Six neutrons in the 0j15/2 shell with pairing and a quadrupole force: bounds on the lowest I = 16 level

Six neutrons occupy one j = 15/2 orbit, a finite basis of 16 states. In MeV,
H = −2 n₀ − 0.86 n₂ − 0.56 n₄ − 0.17 n₆ + 0.22 n₈ + 0.48 n₁₀ + 0.43 n₁₂ − 0.14 n₁₄,
where n_J counts the pairs of angular momentum J = 0, 2, …, 14. The pair energies are those of a quadrupole–quadrupole attraction, rounded, with a further 1 MeV of attraction for J = 0. Bound E, the lowest of the 16 levels with total spin I = 16.

After allowing for any numerical error, bounds are rounded outwards (lower ones down, upper ones up), and the certificate's collected terms down. Gaps and percentages come from the printed numbers.

⟨H⟩ depends only on the mean n_J ≥ 0, so minimizing it under any conditions that every state obeys bounds E from below. There are 6·5/2 = 15 pairs, so E ≥ 15·(−2) = −30. Written as a sum over pairs, I² fixes X = 6 n₂ + 20 n₄ + 42 n₆ + 72 n₈ + 110 n₁₀ + 156 n₁₂ + 210 n₁₄ at I(I + 1) + 6·4·j(j + 1) = 272 + 1530 = 1802. These sum rules give −14.04, at n₀ ≈ 6.42 and n₁₄ ≈ 8.58.

The square of the rank-k multipole operator (k = 2, …, 15) can't be negative. Recoupled into pairs, it is G_k = 6 + 2 Σ R_k(J) n_J ≥ 0, with R_k(J) = −16{15/2 15/2 J; 15/2 15/2 k} (a 6j symbol). With v particles unpaired (the seniority), the quasi-spin Casimir gives n₀ = (6 − v)(12 − v)/32. The levels divide into 4 with v = 4 and 12 with v = 6, so n₀ ≤ 1/2.

Of these 15 inequalities the minimum violates eight. Each step imposes the violated one that raises the bound most. Only the closest runners-up are named, and bounds come from the unrounded minima.
1. G₃ = 6 − (881790 n₀ + 642694 n₂ + 194470 n₄ − 236642 n₆ − 400722 n₈ − 164970 n₁₀ + 294294 n₁₂ + 248430 n₁₄)/440895 is −11.7 there. Imposing G₃ ≥ 0 gives E ≥ −6.48, at n₀ ≈ 2.27, n₆ ≈ 5.19 and n₁₄ ≈ 7.54. In its place, G₅ (which was −14) would give −7.00, G₁₅ (which was −6.8) would give −7.24 and n₀ ≤ 1/2 would give −7.42.
2. Imposing n₀ ≤ 1/2 gives E ≥ −4.97, at n₀ = 1/2, n₄ ≈ 4.43, n₆ ≈ 2.39 and n₁₄ ≈ 7.68. In its place, G₅ (which was −2.1) would give −5.81, G₇ (which was −4.4) would give −5.93 and G₁₃ (which was −2.5) would give −6.00.
3. G₄ = 6 + (529074 n₀ + 297882 n₂ − 57214 n₄ − 233478 n₆ − 82278 n₈ + 179010 n₁₀ + 85722 n₁₂ − 248430 n₁₄)/264537 is −3.28 there. Imposing G₄ ≥ 0 gives E ≥ −4.44, at n₀ = 1/2, n₂ ≈ 2.64, n₆ ≈ 2.88, n₈ ≈ 1.60 and n₁₄ ≈ 7.38. In its place, G₆ (which was −1.5) would give −4.91.
4. G₅ = 6 − (25194 n₀ + 9386 n₂ − 8758 n₄ − 7462 n₆ + 6738 n₈ + 4914 n₁₀ − 9438 n₁₂ + 11154 n₁₄)/12597 is −2.65 there. Imposing G₅ ≥ 0 gives E ≥ −4.19, at n₀ = 1/2, n₂ ≈ 0.589, n₄ ≈ 4.30, n₈ ≈ 1.66, n₁₀ ≈ 0.775 and n₁₄ ≈ 7.18.
5. G₆ = 6 + (125970 n₀ + 21242 n₂ − 55590 n₄ + 4802 n₆ + 39882 n₈ − 36270 n₁₀ + 16354 n₁₂ − 38870 n₁₄)/62985 is −0.42 there. Imposing G₆ ≥ 0 gives E ≥ −4.17, at n₀ = 1/2, n₂ ≈ 0.861, n₄ ≈ 3.54, n₆ ≈ 0.855, n₈ ≈ 1.15, n₁₀ ≈ 0.937 and n₁₄ ≈ 7.16.
Now all 15 hold. For a certificate, subtract the conditions with rounded multipliers, collect terms, and give all 15 pairs the lowest coefficient:
H ≥ H − 0.5114 G₃ − 0.9998 (1/2 − n₀) − 0.3575 G₄ − 0.1574 G₅ − 0.03203 G₆ − 0.005165 (X − 1802)
≥ 2.4574 − 0.4417 n₀ − 0.4417 n₂ − 0.4416 n₄ − 0.4416 n₆ − 0.4416 n₈ − 0.4416 n₁₀ − 0.2765 n₁₂ − 0.4417 n₁₄
≥ 2.4574 − 15·0.4417 ≥ −4.17.
Leaving out one group at a time, the linear program falls to −7.42 without the odd-rank G_k, to −5.04 without seniority and to −4.97 without the even-rank G_k.

Trial states in this sector bound E from above. One of greatest G₂, with n_J ≈ 0.35, 0.85, 1.69, 1.72, 1.42, 1.68, 2.35, 4.94, gives E ≤ −1.24. The best I = 16 vector in 83 determinants (10 ms), with n_J ≈ 0.42, 0.87, 1.61, 1.64, 1.47, 1.72, 2.36, 4.91, gives E ≤ −1.28. The best vector's excess of 2.89 MeV over −4.17 comes from the certificate's terms (multiplier times value in the unrounded state), led by 0.3575·2.88 for G₄ (36%), 0.5114·1.71 for G₃ (30%), 0.1574·2.56 for G₅ (14%), 0.1652·2.36 for n₁₂ (13%) and 0.03203·3.36 for G₆ (4%).

For O of the form a†a†a† (T1) or a†a†a (T2), the three-body terms of O†O + OO† ≥ 0 cancel, which leaves 40 matrix conditions on the n_J, of size ≤ 8. Step 5 violates 14, above all T2 at rank 9/2. That one implies 27 n₀ + 20 n₂ + 21 n₄ + 38 n₆ + 22 n₈ + 7 n₁₀ + 112 n₁₂ − 71 n₁₄ ≥ 0, where step 5 has −339, and this cut alone gives −3.33. With all 40, a minimum (uncertified) has n_J ≈ 0.50, 0.81, 2.05, 1.63, 1.32, 1.12, 2.21, 5.36.
conditions | E ≥ | gap | time
sum rules | −14.04 | 593% | <1 ms
linear program | −4.17 | 134% | 2 ms
+ T1 | −3.71 | 113% | 20 ms
+ T2 | −2.11 | 39% | 50 ms
Gaps to the upper bound are shares of the 2.15 MeV of binding below 0.87, the mean energy of all states. So −2.11 ≤ E ≤ −1.28 MeV, with the lower bound from the T2 row, whose own certificate isn't printed.

Nearby spins have these numbers of levels, two lower bounds and upper bound.
I | levels | linear program | + T1, T2 | E ≤
12 | 23 | −5.47 | −3.42 | −2.14
13 | 17 | −4.62 | −2.58 | −1.70
14 | 19 | −5.20 | −3.11 | −1.96
15 | 15 | −4.34 | −2.27 | −1.07
16 | 16 | −4.17 | −2.11 | −1.28
17 | 11 | −4.00 | −1.93 | −0.45
18 | 13 | −3.80 | −1.74 | −0.69
19 | 8 | −3.58 | −1.54 | −0.21
A further trial vector, of unrestricted spin, puts the ground state at or below −4.38. Run on all 30 possible spins, listed or not, the linear program leaves I ≤ 14 for it, the least bound among the rest being −4.34 at I = 15. Adding T1 and T2 proves that I = 0, the least bound among the rest being −4.20 at I = 2.